One biased qubit and one mode with transverse coupling

With Pauli matrices X, Y, Z and an untruncated oscillator a, in units of a's quantum,
H = 0.25(X + Z) + a†a + 1.5X(a + a†).
Bound the ground energy E from below, by sums of squares and by constraints on the ground state's moments.

Bounds are rounded outwards (lower ones down, upper ones up). Gaps and percentages come from the printed numbers, unless stated otherwise.

H is real. A Ritz state with up to 16 quanta gives E ≤ −2.50742878, which is S ≈ 2.15 below the uncoupled level at −0.354. Dropping the square A†A with A = 1.5X + a leaves −2.25 + 0.25(X + Z), so E ≥ −2.6036, a gap of 0.045 S.

Any other squares A†A may be dropped too, if what remains acts on the qubit alone. Letting A combine a, a† and qubit operators of the same symmetry gives −2.5173, closing 90% of that gap. Further terms in A, the best pair first, with the runners-up in brackets:
Xa and Xa†: −2.5130, 94% closed (in their place, the pair with Za would reach about −2.5133 and that with iYa −2.5173).
iYa and iYa†: −2.50801, 99% closed (in their place, the pair with Za would reach about −2.50801).

Pruned and rounded, such a certificate is H = R + Σ Qᵢⱼvᵢ†vⱼ, with Q positive semidefinite and given by its lower triangle:
v = (X, iY, Z, a, a†),
Q = [2.258; −0.125, 0.137; −0.017, 0.125, 0.12; 1.481, −0.036, 0.034, 0.99; 0.019, −0.036, −0.034, 0, 0.01].
Expanding reproduces H's terms with oscillators, here up to adjoints:
Xa: 1.481 + 0.019 = 1.5
a†a: 0.99 + 0.01 = 1
iYa: 0.036 − 0.036 = 0
Za: 0.034 − 0.034 = 0
What remains is R = −2.525, so E ≥ −2.525. This short version closes 82% of the first gap.

Allowing every A that is linear in the oscillator is the same as minimizing ⟨H⟩ over moments of degree 2 with all ⟨A†A⟩ ≥ 0, and gives −2.50801. An eigenstate also has ⟨[H, O]⟩ = 0, which that optimum violates. Of the most violated cases, these four gain most, with shares from unrounded bounds:
[H, Za] = −1.5iY − 0.5iYa − Za − 3i(Ya² + Ya†a) has the mean 0.058. Imposed alone, it closes 34% of what is left.
[H, iYa] = −1.5Z + 0.5(Xa − Za) − iYa − 3(Za² + Za†a) has the mean 0.058. Imposed alone, it closes 4.9% of what is left.
[H, Xa] = −1.5 − Xa + 0.5iYa has the mean 0.0031. Imposed alone, it closes 1.6% of what is left.
[H, Xa²] = −3a − 2Xa² + 0.5iYa² has the mean −0.010. Imposed alone, it closes 1.4% of what is left.
A ground state has ⟨O†[H, O]⟩ ≥ 0 as well, since O cannot lower its energy. One case limits the fourth moment:
O = a²: ⟨3Xa†²a + 2a†²a²⟩ ≤ 0.

In the table O runs over the products whose commutator fits the degree, and ⟨Oᵢ†[H, Oⱼ]⟩ is a positive matrix.
constraints | moments | lower bound | gap/S | time
degree 2: squares | 13 | −2.50801 | 2.7e-4 | 10 ms
and [H, O] | 13 | −2.507488 | 2.8e-5 | 10 ms
and O†[H, O] | 13 | −2.507488 | 2.8e-5 | 20 ms
degree 4: squares alone | 32 | −2.50801 | 2.7e-4 | 20 ms
and O†[H, O] for O = a² | 32 | −2.50754 | 5.2e-5 | 20 ms
and [H, O] | 32 | −2.507444 | 7.1e-6 | 20 ms
and O†[H, O] | 32 | −2.50742909 | 1.4e-7 | 40 ms
Squares of degree 4 alone gain nothing, as their quartic terms cannot cancel. The solver's residuals are bounded with the ground state's ‖aᵏψ‖ ≤ 1.5ᵏ, which follows from taking those powers for O. Maximizing ⟨H⟩ under the last row's constraints gives E ≤ −2.00 with no trial state.

With ⟨H⟩ held below the Ritz bound, the sixth row encloses these moments of the equal mixture of ground states:
moment | first row's optimum (uncertified) | proved
⟨X⟩ | −0.993 | [−0.9979, −0.9977]
⟨Z⟩ | −0.064 | [−0.0595, −0.0593]
⟨Xa⟩ | −1.494 | [−1.4947, −1.4945]
⟨a²⟩ | 2.241 | [2.2418, 2.2421]
⟨a†a⟩ | 2.238 | [2.2406, 2.2410]